Local energies for a lattice exciton on a star with three arms

The bonds ⟨ij⟩ are 1–2, 1–3, 1–4. An electron hops with amplitude −t and a hole with −t′. They have energy U on the same site and V on bonded sites. Enclose the lowest eigenvalue E₀ for
  (a) t = 2; t′ = 4; U = −12; V = −1
  (b) t = 2; t′ = 3; U = −4; V = −2
  (c) t = 2; t′ = 3; U = −3; V = −2

Bounds are rounded outwards (lower ones down, upper ones up). Percentages come from the rounded numbers as printed.

(a) Let ψ depend on the particles' sites, in the order named. No off-diagonal element is positive, so by Perron–Frobenius some ground state is nonnegative and has every symmetry. Up to the site permutations (2 3 4) and (2 3), the amplitudes (with their weights) are ψ₁ on [1,1] (1), ψ₂ on [1,2] (3), ψ₃ on [2,1] (3), ψ₄ on [2,2] (3), ψ₅ on [2,3] (6). The weight w counts the configurations that share an amplitude. H is symmetric for the squared norm Σ wψ², and ⟨H⟩ = Σ wψ(Hψ)/Σ wψ². On the amplitudes, H acts as
  (Hψ)₁ = −12ψ₁ − 12ψ₂ − 6ψ₃
  (Hψ)₂ = −4ψ₁ − ψ₂ − 2ψ₄ − 4ψ₅
  (Hψ)₃ = −2ψ₁ − ψ₃ − 4ψ₄ − 8ψ₅
  (Hψ)₄ = −2ψ₂ − 4ψ₃ − 12ψ₄
  (Hψ)₅ = −2ψ₂ − 4ψ₃
The row sums are −30, −11, −15, −18, −6, so E₀ ≥ −30 (Gershgorin).

For any positive ψ, the lowest level is a weighted average of the entry-by-entry ratios Hψ/ψ, as the overlap of ψ with that nonnegative ground state shows. So the least ratio is a lower bound (Barta), while ⟨H⟩ is an upper bound. ψ = (6, 2, 2, 2, 1) gives Hψ = (−108, −34, −30, −36, −12), with ratios −18, −17, −15, −18, −12. The least gives E₀ ≥ −18, and ⟨H⟩ = (−648 − 204 − 180 − 216 − 72)/(36 + 12 + 12 + 12 + 6) = −220/13 ≤ −16.9230.

ψ = (19, 6, 5, 6, 2) gives Hψ = (−330, −102, −83, −104, −32), with ratios of about −17.37, −17, −16.6, −17.33, −16. The least gives E₀ ≥ −330/19 ≥ −17.3685, and ⟨H⟩ = (−6270 − 1836 − 1245 − 1872 − 384)/(361 + 108 + 75 + 108 + 24) ≤ −17.1701.

ψ = (84, 26, 21, 26, 8) gives Hψ = (−1446, −446, −357, −448, −136), with ratios of about −17.21, −17.15, −17, −17.23, −17. The least gives E₀ ≥ −224/13 ≥ −17.2308, and ⟨H⟩ = (−121464 − 34788 − 22491 − 34944 − 6528)/(7056 + 2028 + 1323 + 2028 + 384) ≤ −17.1787.

Hence −17.2308 ≤ E₀ ≤ −17.1787, a gap of 1.0% of the trial energy's depth below the best unsymmetrized configuration (at −12). Numerically (uncertified) E₀ ≈ −17.1792, so the lower bound has over 99% of the slack.

(b) Now
  (Hψ)₁ = −4ψ₁ − 9ψ₂ − 6ψ₃
  (Hψ)₂ = −3ψ₁ − 2ψ₂ − 2ψ₄ − 4ψ₅
  (Hψ)₃ = −2ψ₁ − 2ψ₃ − 3ψ₄ − 6ψ₅
  (Hψ)₄ = −2ψ₂ − 3ψ₃ − 4ψ₄
  (Hψ)₅ = −2ψ₂ − 3ψ₃
The row sums are −19, −11, −13, −9, −5, so E₀ ≥ −19.

ψ = (4, 2, 2, 2, 1) gives Hψ = (−46, −24, −24, −18, −10), with ratios −11.5, −12, −12, −9, −10. The least gives E₀ ≥ −12, and ⟨H⟩ = (−184 − 144 − 144 − 108 − 60)/(16 + 12 + 12 + 12 + 6) = −320/29 ≤ −11.0344.

ψ = (8, 4, 4, 3, 2) gives Hψ = (−92, −46, −45, −32, −20), with ratios of about −11.5, −11.5, −11.25, −10.67, −10. The least gives E₀ ≥ −23/2 = −11.5, and ⟨H⟩ = (−736 − 552 − 540 − 288 − 240)/(64 + 48 + 48 + 27 + 24) = −2356/211 ≤ −11.1658.

ψ = (51, 25, 24, 17, 11) gives Hψ = (−573, −281, −267, −190, −122), with ratios of about −11.24, −11.24, −11.125, −11.18, −11.09. The least gives E₀ ≥ −11.24, and ⟨H⟩ = (−29223 − 21075 − 19224 − 9690 − 8052)/(2601 + 1875 + 1728 + 867 + 726) ≤ −11.1919.

Hence −11.24 ≤ E₀ ≤ −11.1919, a gap of 0.67% of the trial energy's depth below the best unsymmetrized configuration (at −4). Numerically E₀ ≈ −11.1924, so the lower bound has 99% of the slack.

(c) Now
  (Hψ)₁ = −3ψ₁ − 9ψ₂ − 6ψ₃
  (Hψ)₂ = −3ψ₁ − 2ψ₂ − 2ψ₄ − 4ψ₅
  (Hψ)₃ = −2ψ₁ − 2ψ₃ − 3ψ₄ − 6ψ₅
  (Hψ)₄ = −2ψ₂ − 3ψ₃ − 3ψ₄
  (Hψ)₅ = −2ψ₂ − 3ψ₃
The row sums are −18, −11, −13, −8, −5, so E₀ ≥ −18.

ψ = (4, 2, 2, 2, 1) gives Hψ = (−42, −24, −24, −16, −10), with ratios −10.5, −12, −12, −8, −10. The least gives E₀ ≥ −12, and ⟨H⟩ = (−168 − 144 − 144 − 96 − 60)/(16 + 12 + 12 + 12 + 6) = −306/29 ≤ −10.5517.

ψ = (15, 8, 8, 5, 4) gives Hψ = (−165, −87, −85, −55, −40), with ratios −11, −10.875, −10.625, −11, −10. The least gives E₀ ≥ −11, and ⟨H⟩ = (−2475 − 2088 − 2040 − 825 − 960)/(225 + 192 + 192 + 75 + 96) = −699/65 ≤ −10.7538.

ψ = (87, 46, 44, 29, 21) gives Hψ = (−939, −495, −475, −311, −224), with ratios of about −10.79, −10.76, −10.80, −10.72, −10.67. The least gives E₀ ≥ −475/44 ≥ −10.7955, and ⟨H⟩ = (−81693 − 68310 − 62700 − 27057 − 28224)/(7569 + 6348 + 5808 + 2523 + 2646) ≤ −10.7650.

Hence −10.7955 ≤ E₀ ≤ −10.7650, a gap of 0.39% of the trial energy's depth below the best unsymmetrized configuration (at −3). Numerically E₀ ≈ −10.7652, so the lower bound has over 99% of the slack.